Classical Heisenberg spins on the diamond lattice, with J₁, J₂, J₃, J₄ and J₆

The infinite diamond lattice has sites (0,0,0), (1,1,1), repeated with periods (2,2,0), (2,0,2) and (0,2,2), with metric R² = x² + y² + z². Each site has a classical unit vector S in three dimensions, and H = Σ J Sᵢ·Sⱼ, counting each pair once, with couplings labelled by symmetry class.

class | R² | example | pairs per site
1 | 3 | (0,0,0) to (1,1,1) | 2
2 | 8 | (0,0,0) to (2,2,0) | 6
3 | 11 | (0,0,0) to (−3,1,1) | 6
4 | 16 | (0,0,0) to (4,0,0) | 3
6 | 24 | (0,0,0) to (4,2,2) | 12

Bound the ground-state energy per site, E₀, for (J₁, J₂, J₃, J₄, J₆) = (20, 4, 1, 4, 2), (−12, 10, 8, −9, −9), (20, −8, 1, 2, −2) and (−10, −2, 1, 1, 2).

Decimal bounds are rounded outwards (lower ones down, upper ones up). The field that saturates the spins is rounded up, and gaps come from the printed bounds.

The Luttinger–Tisza method relaxes |S| = 1 on every site to ⟨|S|²⟩ = 1 on average. The energy is then a quadratic form in Fourier modes, so E₀ ≥ min λ(k), where λ is the lowest eigenvalue of Λ = ½ Σ J e^(ik·r), summed over the separations r from one sublattice to another. Here k·r = ux + vy + wz, and the sublattices are those of (0,0,0) and (1,1,1). The nonzero upper entries are
Λ₁₁ = Λ₂₂ = 2J₂(cos 2u cos 2v + cos 2u cos 2w + cos 2v cos 2w) + J₄(cos 4u + cos 4v + cos 4w) + 4J₆(cos 4u cos 2v cos 2w + cos 2u cos 4v cos 2w + cos 2u cos 2v cos 4w)
Λ₁₂ = 2J₁(cos u cos v cos w − i sin u sin v sin w) + 2J₃(cos 3u cos v cos w + i sin 3u sin v sin w + cos u cos 3v cos w + i sin u sin 3v sin w + cos u cos v cos 3w + i sin u sin v sin 3w)

Symmetric points of the zone, with some exact eigenvalues, are:
k₁ = (0°, 0°, 0°): 6J₂ + 3J₄ + 12J₆ − 2J₁ − 6J₃, 2J₁ + 6J₂ + 6J₃ + 3J₄ + 12J₆
k₂ = (90°, 0°, 0°): 3J₄ − 2J₂ − 4J₆ (×2)
k₃ = (90°, 45°, 0°): J₄ + 4J₆ − 2J₂ (×2)
k₄ = (45°, 45°, 45°): J₁ − 3J₃ − 3J₄, 3J₃ − J₁ − 3J₄

For (20, 4, 1, 4, 2), in terms of each class's mean C = ⟨Sᵢ·Sⱼ⟩, the energy per site is E = 40C₁ + 24C₂ + 6C₃ + 12C₄ + 24C₆ ≥ −106. A squared sum of the spins a, b, c, … of a cluster is never negative, and averaging it over the cluster's symmetry images constrains these means. Brackets give the classes of its pairs. Elaborate squares can do better than simple ones, but are listed only where they match the best bound from λ.
On the 5-site cluster a (2,0,−2), b (−2,−2,0), c (0,0,0), d (−2,2,0), e (2,0,2) [ac, bc, cd, ce in class 2; ae, bd in 4; ab, ad, be, de in 6], L₁ = ⟨|a + b − c + d + e|²⟩ = 5 − 8C₂ + 4C₄ + 8C₆ ≥ 0.
On the centred tetrahedron a (0,0,0), b (2,2,0), c (1,1,1), d (2,0,2), e (0,2,2) [ac, bc, cd, ce in 1; ab, ad, ae, bd, be, de in 2], ⟨|a + b + 2c + d + e|²⟩ = 8 + 16C₁ + 12C₂, so L₂ = 2 + 4C₁ + 3C₂ ≥ 0.
On a (3,1,−1), b (0,0,0), c (4,0,0), d (2,2,0), e (1,1,1) [ac, ad, be, de in 1; ae, bd, cd in 2; ab, ce in 3; bc in 4], L₃ = ⟨|a + b + c + d + e|²⟩ = 5 + 8C₁ + 6C₂ + 4C₃ + 2C₄ ≥ 0.
On the tetrahedron a (4,2,−2), b (0,0,0), c (0,4,0), d (4,2,2) [ad, bc in 4; ab, ac, bd, cd in 6], ⟨|a + b + c + d|²⟩ = 4 + 4C₄ + 8C₆, so L₄ = 1 + C₄ + 2C₆ ≥ 0.
On a (2,4,−2), b (0,0,0), c (4,0,0), d (0,2,2), e (4,2,2) [bd, ce in 2; bc, de in 4; ab, ac, ad, ae, be, cd in 6], ⟨|2a + b + c + d + e|²⟩ = 8 + 4C₂ + 4C₄ + 20C₆, so L₅ = 2 + C₂ + C₄ + 5C₆ ≥ 0. So E + 67/2 = L₁ + 7L₂ + (3/2)L₃ + 3L₄ + 2L₅ ≥ 0.
In floating point, λ = 14, −4, 4, −29 at the symmetric points. The least found is −30.2331, at k = (34.6°, 34.6°, 34.6°). A grid of N steps along each reciprocal period misses at most B(2π/N)²/8, where B sums bounds on Λ's second derivatives in those phases. With B = 1719/8, the grids N = 8, 64, 8192 (refined only where needed, in interval arithmetic) have the least λ = −30.2057, −30.2208, −30.2331, and so prove E₀ ≥ −46.8, −30.48, −30.2332, in 2 s.
Coplanar spins at azimuth k·r + φ on the site at r (one φ for each sublattice), with k = (34.6°, 34.6°, 34.6°), φ = (0°, −165.7°), all at polar angle 90° (as whenever none is given), have C = (−0.585664, 0.126101, 0.233957, −0.747798, −0.094298) and E ≤ −30.2331. So −30.2332 ≤ E₀ ≤ −30.2331. Relative to the size of the upper bound, the gaps were 251% (bonds), 11% (squares) and 0.00033% (Luttinger–Tisza, all from the grid and rounding). The lower bound used only ⟨|S|²⟩ = 1, so it holds for every mode. The uniform mode has eigenvalue 106, so at magnetization M, E ≥ −30.2332 + 136.2332M², and a field h ≥ 272.47, which adds −hM, saturates the spins.

For (−12, 10, 8, −9, −9), E = −24C₁ + 60C₂ + 48C₃ − 27C₄ − 108C₆ ≥ −267.
On the sites of L₄, ⟨|b + c − a − d|²⟩ = 4 + 4C₄ − 8C₆, so L₆ = 1 + C₄ − 2C₆ ≥ 0.
On the rectangle a (0,0,0), b (4,0,0), c (0,2,2), d (4,2,2) [ac, bd in 2; ab, cd in 4; ad, bc in 6], ⟨|b + d − a − c|²⟩ = 4 + 4C₂ − 4C₄ − 4C₆, so L₇ = 1 + C₂ − C₄ − C₆ ≥ 0.
On the tetrahedron a (2,−2,0), b (4,0,0), c (1,1,1), d (0,2,2) [cd in 1; ab in 2; ac, bc in 3; ad, bd in 6], ⟨|a + b + c − d|²⟩ = 4 − 2C₁ + 2C₂ + 4C₃ − 4C₆, so L₈ = 2 − C₁ + C₂ + 2C₃ − 2C₆ ≥ 0. So E + 99 = 11L₆ + 38L₇ + 24L₈ + 2(1 − C₂) ≥ 0.
Here λ = −99, −11, −65, −9 at the symmetric points. The least found is −99, at k₁.
Collinear spins with k = (0°, 0°, 0°), φ = (0°, 180°) have C = (−1, 1, −1, 1, 1) and E = −99. So E₀ = −99. The gaps were 170% (bonds) and 0 (squares).

For (20, −8, 1, 2, −2), E = 40C₁ − 48C₂ + 6C₃ + 6C₄ − 24C₆ ≥ −124. Better, E + 112 = 6L₆ + 40(1 + C₁) + 48(1 − C₂) + 6(1 + C₃) + 12(1 − C₆) ≥ 0.
Here λ = −112, 30, 10, −23 at the symmetric points. The least found is −112, at k₁.
Collinear spins with k = (0°, 0°, 0°), φ = (0°, 180°) have C = (−1, 1, −1, 1, 1) and E = −112. So E₀ = −112. The gaps were 11% (bonds) and 0 (squares).

For (−10, −2, 1, 1, 2), E = −20C₁ − 12C₂ + 6C₃ + 3C₄ + 24C₆ ≥ −65.
On the sites of L₂, ⟨|a + b − 2c + d + e|²⟩ = 8 − 16C₁ + 12C₂, so L₉ = 2 − 4C₁ + 3C₂ ≥ 0.
On the centred triangle a (0,2,−2), b (−2,−2,0), c (0,0,0), d (2,0,2) [ac, bc, cd in 2; ab, ad, bd in 6], ⟨|a + b − c + d|²⟩ = 4 − 6C₂ + 6C₆, so L₁₀ = 2 − 3C₂ + 3C₆ ≥ 0.
On a (0,0,0), b (−2,2,0), c (−3,1,1), d (1,1,1), e (−2,0,2), f (0,2,2) [ad, bc, ce, df in 1; ab, ae, af, be, bf, ef in 2; ac, bd, cf, de in 3; cd in 4], ⟨|b + d + e − a − c − f|²⟩ = 6 − 8C₁ − 4C₂ + 8C₃ − 2C₄, so L₁₁ = 3 − 4C₁ − 2C₂ + 4C₃ − C₄ ≥ 0.
On a (0,2,−2), b (2,−2,0), c (0,0,0), d (1,1,1), e (−2,0,2) [cd in 1; ac, bc, ce in 2; ad, bd, de in 3; ab, ae, be in 6], L₁₂ = ⟨|a + b − c + d + e|²⟩ = 5 − 2C₁ − 6C₂ + 6C₃ + 6C₆ ≥ 0. So E + 835/32 = (27/32)L₁ + (17/4)L₉ + (17/4)L₁₀ + (3/8)L₁₁ + (3/4)L₁₂ ≥ 0.
Here λ = 1, −1, 13, −16 at the symmetric points. The least found is −23.9637, at k = (48°, 0°, 0°). With B = 1269/8, the grids N = 8, 64, 8192 have the least λ = −23.7279, −23.9626, −23.9637, and so prove E₀ ≥ −36.0, −24.16, −23.9638, in 0.9 s.
Coplanar spins with k = (48°, 0°, 0°), φ = (0°, 0°) have C = (0.66913, 0.26365, 0.17641, 0.34062, −0.39573) and E ≤ −23.9636. So −23.9638 ≤ E₀ ≤ −23.9636. The gaps were 171% (bonds), 8.9% (squares) and 0.00083% (Luttinger–Tisza, all from the grid and rounding).